A Delsarte–Yudin test of 2 mutually unbiased bases in dimension 9 as a ground state of 1/r² on ℂP⁸

N = 18 pure states of a system with 9 levels act as classical particles. Unit vectors x and y have the distance r = √(1 − |⟨x,y⟩|²). The energy E sums 1/r² over all 153 pairs, and E₀ is its minimum. The candidate is 2 of the 10 mutually unbiased bases that are known to exist here.

Bounds are rounded outwards (lower ones down, upper ones up). Unlike other decimals, differences from a bound (also as percentages) use its printed value.

A vector is orthogonal to the 8 others of its basis, and has squared overlap 1/9 with the 9 in other bases.

With t = |⟨x,y⟩|², a pair has f(t) = 1/(1 − t). The zonal polynomials of ℂP⁸ are P₁ = (9t − 1)/8, P₂ = (55t² − 20t + 1)/36, P₃ = (286t³ − 198t² + 33t − 1)/120, … Decimals are calculated from unrounded values, and then rounded.
t | partners n | f | P₁ | P₂ | P₃
0 | 8 | 1 | −1/8 | 1/36 | −1/120
1/9 | 9 | 9/8 | 0 | −11/729 | 56/10935
So E/N = ½ Σ n f = 145/16. The candidate's structure factors S_k = 1 + Σ n P_k are S₁ = 0, S₂ = 88/81, S₃ = 238/243, so it's a 1-design. Any configuration's S_k are sums of squares, and for h = Σ c_k P_k,
2E/N = 18c₀ − h(1) + Σ n (f − h) + Σ_(k≥1) c_k S_k.
A bound needs h ≤ f and c₁, c₂, … ≥ 0.

Interpolating f at its own 0, 1/9, 1/9 gives Newton coefficients 1, 9/8, 81/64, and h = 91/80 + (113/88) P₁ + (729/880) P₂. It proves E₀/N ≥ 8.6125, and misses the candidate by (c₂S₂)/2 ≈ 0.450.

With S₁ = 0 the 17 partners have the mean t = 1/17, so Jensen's inequality suggests a tangent there. At t = 1/17, f = 17/16 and f′ = 289/256, so the tangent is h = 323/288 + (289/288) P₁. The slack f − h = (289/256)(t − 1/17)²/(1 − t) is nonnegative on [0, 1). Hence E₀/N ≥ (18c₀ − h(1))/2 = (18 × 323/288 − 17/8)/2, and
9.0312 ≤ E₀/N ≤ 9.0625.

These bounds differ by 0.0313, which is 4.8% of the 0.652 saved over random positions. Of the slack, 50.0% comes from t = 0 and 50.0% from t = 1/9. The candidate is not a ground state: numerical descent reaches a verified E/N ≤ 9.0313, which is below the candidate's E/N by 0.0312, or over 99% of the gap. So 9.0312 ≤ E₀/N ≤ 9.0313.